The ground-state spin of Cr₁₄ as a heptagonal prism

All 14 sites are Cr³⁺ (s = 3/2). H = Σ J Sᵢ·Sⱼ over 21 bonds (model values, cm⁻¹):
J = 16 on 1–8, 2–9, 3–10, 4–11, 5–12, 6–13, 7–14
J = 10 on 1–2, 1–7, 2–3, 3–4, 4–5, 5–6, 6–7, 8–9, 8–14, 9–10, 10–11, 11–12, 12–13, 13–14
Without diagonalizing, which total spin from 0 to 21 has the least energy E(S)? M is the total Sᶻ.

Bounds are rounded outwards (lower ones down, upper ones up) unless marked “about”. Differences and the percentage come from the printed bounds.

Lieb–Mattis fails on the loop 1–2–3–4–5–6–7–1, with its 7 antiferromagnetic bonds. A best collinear state turns 2, 4, 6, 7, 8, 10, 12 down and frustrates 6–7, 13–14, for an energy −567 + 2×45 = −477 and |M| = 0.

S(A) sums the spins on the sites A, and a ⊗ b → c gives the sizes of two spins and of their sum. In a coupled state Sᵢ acts as gᵢS(A) (projection theorem), with g = 1 at first. Joining A to B adds the energy K times the product S(A)·S(B), where K = Σ J gᵢgⱼ over the bonds between them:
  Align S(1,9) to 3: g = 1/2.
  Align S(3,11) to 3: g = 1/2.
  Align S(4,12) to 3: g = 1/2.
  Align S(5,13) to 3: g = 1/2.
  Align S(6,14) to 3: g = 1/2.
  Align S(7,8) to 3: g = 1/2.
  S(3,11) with S₁₀, 3 ⊗ 3/2 → 3/2: product (3.75 − 12 − 3.75)/2 = −6, K = 16×(1/2) + 10×(1/2) = 13, energy −78; g scales by (12 − 6)/3.75 = 8/5 and −3/5.
  S(1,9) with S₂, 3 ⊗ 3/2 → 3/2: product (3.75 − 12 − 3.75)/2 = −6, K = 10×(1/2) + 16×(1/2) = 13, energy −78; g scales by (12 − 6)/3.75 = 8/5 and −3/5.
  S(1,2,9) with S(7,8), 3/2 ⊗ 3 → 3/2: product (3.75 − 3.75 − 12)/2 = −6, K = 2×10×(1/2)×(4/5) + 16×(1/2)×(4/5) = 14.4, energy −86.4; g scales by (3.75 − 6)/3.75 = −3/5 and 8/5.
  S(3,10,11) with S(4,12), 3/2 ⊗ 3 → 3/2: product (3.75 − 3.75 − 12)/2 = −6, K = 2×10×(1/2)×(4/5) + 16×(1/2)×(4/5) = 14.4, energy −86.4; g scales by (3.75 − 6)/3.75 = −3/5 and 8/5.
  S(1,2,7,8,9) with S(6,14), 3/2 ⊗ 3 → 3/2: product (3.75 − 3.75 − 12)/2 = −6, K = 2×10×(1/2)×(4/5) + 16×(1/2)×(4/5) = 14.4, energy −86.4; g scales by (3.75 − 6)/3.75 = −3/5 and 8/5.
  S(1,2,6,7,8,9,14) with S(3,4,10,11,12), 3/2 ⊗ 3/2 → 3: product (12 − 3.75 − 3.75)/2 = 2.25, K = 10×(−12/25)×(−27/125) + 10×(36/125)×(9/25) = 2.0736, energy 4.6656; g scales by 1/2 and 1/2.
  S(1,2,3,4,6…12,14) with S(5,13), 3 ⊗ 3 → 0: product (0 − 12 − 12)/2 = −12, K = 4×10×(2/5)×(1/2) + 2×16×(2/5)×(1/2) = 14.4, energy −172.8.
So min E ≤ −2×78 − 3×86.4 + 4.6656 − 172.8 = −583.3344, with S = 0. A matrix-product state certifies E(0) ≤ −652.3. Any sector with a lower bound above that is out.

Split H − 32M into solvable pieces and their symmetry images, whose minima add up to a lower bound. M′ is a piece's own M:
  S₁·S(2,7) is least at 3/2 ⊗ 3 → 3/2: −6 [14 images]
  8 S(1,9)·S(2,8) − 16M′ is least at 3 ⊗ 3 → 1: 8×(−11) − 16×1 = −104 [7 images]
Bonds in several pieces get their full J: 8 + 2×1 = 10 on 1–2; 2×8 = 16 on 1–8 (and bonds equivalent by symmetry). The pieces' fields total 2×16 = 32 on every site. The sum is −14×6 − 7×104 = −812, so at M = S, E(S) ≥ −812 + 32S. That reaches −652.3 at S ≈ 4.99, and excludes S ≥ 5.

A moment bound minimizes ⟨H⟩ requiring only ⟨O†O⟩ ≥ 0 for spin polynomials O of a given degree (at degree 3, scalars and vectors on connected sites), and that S² acts as S(S+1) in the moments used. Optimality adds two facts about a sector's lowest state: ⟨[H, Sᵢ·Sⱼ×Sₖ]⟩ = 0, and ⟨[O, [H, O]]⟩ ≥ 0 for O = Σ c Sᵢ·Sⱼ. Certified bounds on E(S) (costs are for S = 0), with a dash where one wasn't run:
S | multiplets | degree 1 (7 moments, <0.1 s) ≥ | degree 2 (194, 0.2 s) ≥ | + optimality (194, 0.3 s) ≥ | + degree 3 (725, 1 s) ≥ | trial ≤
0 | 679,172 | −893.01 | −660.67 | −658.62 | −653.69 | −652.30
1 | 1,933,204 | −888.01 | −655.39 | −653.28 | −648.66 | −643.50
2 | 2,899,806 | −878.01 | −644.85 | – | – | –
3 | 3,464,006 | −863.01 | −628.82 | – | – | –
4 | 3,599,946 | −843.00 | −607.32 | – | – | –
5 | 3,365,362 | −817.99 | −580.36 | – | – | –
The spins not listed are already excluded.

Degree 1 removes none; degree 2 removes S = 2, 3 and 4; optimality removes none; degree 3 removes S = 1. E(0) is enclosed to 1.39 cm⁻¹ (0.21% of 652.3). So the ground state has S = 0, as the collinear state suggests. The lowest level of another spin lies between −648.66 + 652.3 = 3.64 and −643.5 + 653.69 = 10.19 cm⁻¹ higher. In H − hM, no higher spin crosses before h = 3.64 cm⁻¹, about 3.9 T at g = 2 (0.9337 cm⁻¹ per tesla).

Uncertified, symmetrized ⟨Sᵢ·Sⱼ⟩ at S = 0 in the last relaxation (trial state in brackets), for one bond of each symmetry class: −2.27 (−2.26) on 1–2, −2.99 (−2.99) on 1–8.